5 particles with the Riesz repulsion 1/r² in a periodic 3D cell

5 identical classical particles lie in a periodic cell of volume 5, which is a 2 : 2 : 1 box. They and their images interact by v(r) = 1/r², in a uniform neutralizing background. Enclose e₀, the least value of the energy per particle e.

Bounds, including those on the frustration, are rounded outwards (lower ones down, upper ones up). Gaps come from the printed bounds.

The edges are 2.154, 2.154, 1.077, and the wave exp(2πik·x) with indices (n₁ n₂ n₃) has k² = q/4.642, where q = n₁² + n₂² + 4n₃². Take Ewald's split v = s + w with s = ∫ exp(−τr²) dτ over τ > π, and let a hat denote the Fourier transform. Then e = b + ½ Σ s(r) + ½ Σ m ŵ(k). The first sum is over a particle's partners and images, averaged over particles, and the second over k ≠ 0, with m = |Σ exp(2πik·x)|²/25. The constant is b = [−ŝ(0) − w(0)]/2 = −4.71239. Both sums are nonnegative, and a particle's own images give 0.0225, so e₀ ≥ −4.690.

A Bravais lattice fits if its reciprocal basis has integer indices with determinant ±5. The best found are:
basis | q | first three r (partners) | ½ Σ s | ½ Σ m ŵ | e, at most
(1 0 1) (2 −1 0) (1 2 0) | 5, 5, 5 | 0.987 (2), 1.055 (2), 1.077 (2) | 0.1143 | 0.1010 | −4.4970
(0 0 1) (1 2 0) (2 −1 0) | 4, 5, 5 | 0.963 (4), 1.077 (2), 1.363 (4) | 0.1451 | 0.1292 | −4.4380
(1 −1 0) (1 1 −1) (2 1 1) | 2, 6, 9 | 0.746 (2), 0.888 (2), 1.077 (2) | 0.447 | 0.500 | −3.765
(1 −1 0) (1 0 1) (2 2 −1) | 2, 5, 12 | 0.646 (2), 1.055 (2), 1.077 (2) | 0.70 | 0.54 | −3.47
The best of 304 numerical descents is lower by 0.0017. Its fractional coordinates are about (0 0 0), (0.21 0.41 0), (0.4 0.81 0.42), (0.61 0.21 0.71), (0.81 0.6 0.42). A particle's nearest partners average 2.4 at 1.00–1.01, 1.6 at 1.06, 2 at 1.08, 1.6 at 1.14, 1.6 at 1.23 and 0.8 at 1.35, and its verified energy gives e₀ ≤ −4.4987.

Following Delsarte and Yudin, move a function g(x) = Σ g_k cos(2πk·x)/5 from the first sum to the second. Both stay nonnegative if g lies below s summed over images and g_k ≥ −ŵ(k), and the bound rises by [g₀ − g(0)]/2. Linear programs find g, and Taylor bounds on boxes prove the inequality. Gaps are relative to the 0.214 between b and the upper bound. Unused waves have g_k = 0, so their ½ Σ m ŵ is dropped, which is listed for the best trial on the same scale. The relaxed (dual) optimum can give an unused wave an impossible m ≤ −0.002, and the first with k² < 5.5 is named.
q up to | waves | lower bound | gap | dropped | violated | seconds
1 | 4 | −4.655 | 73% | 47% | m(1 1 0) = −0.20 | 0.1
2 | 8 | −4.619 | 56% | 47% | m(0 0 1) = −0.60 | 0.1
5 | 30 | −4.5371 | 18% | 8.4% | m(2 0 1) = −0.048 | 0.2
10 | 78 | −4.5111 | 5.8% | under 0.1% | m(2 2 1) = −0.30 | 0.3
17 | 156 | −4.5080 | 4.3% | under 0.1% | m(4 2 1) = −0.092 | 0.4
22 | 232 | −4.5080 | 4.3% | under 0.1% | m(4 2 1) = −0.092 | 0.1
So −4.5080 ≤ e₀ ≤ −4.4987.

Some waves of the best certificate, with m averaged over those related by symmetry (uncertified; 0 means zero within the solvers' tolerance):
indices | number | q | k | ŵ | ŵ + g_k | m, relaxed | m, trial
(1 0 0) | 4 | 1 | 0.464 | 1.66 | 1.76 | 0 | 2×10⁻⁵
(1 1 0) | 4 | 2 | 0.656 | 0.478 | 0.438 | 0 | 0.00086
(0 0 1) | 2 | 4 | 0.928 | 0.0676 | 0.0500 | 0 | 3×10⁻⁵
(2 0 0) | 4 | 4 | 0.928 | 0.0676 | 0 | 0.023 | 0.0024
(1 0 1) | 8 | 5 | 1.038 | 0.0281 | 0 | 0.20 | 0.23
(2 1 0) | 8 | 5 | 1.038 | 0.0281 | 0 | 0.49 | 0.50
(1 1 1) | 8 | 6 | 1.137 | 0.0121 | 0 | 0.22 | 0.27
(2 0 1) | 8 | 8 | 1.313 | 0.00239 | 0 | 0.42 | 0.24
(2 2 0) | 4 | 8 | 1.313 | 0.00239 | 0 | 0.071 | 0.0019
(3 0 1) | 8 | 13 | 1.674 | 5.12×10⁻⁵ | 0.0019 | 0 | 0.26
Over all waves, and from unrounded values, the trial's ½ Σ (ŵ + g_k) m is 32% of the gap, with 21% from (3 0 1), and its pairs' s − g is the rest.

The infinite fcc crystal has e = −4.5372. This cell provably frustrates it, by between 0.029 and 0.039 per particle.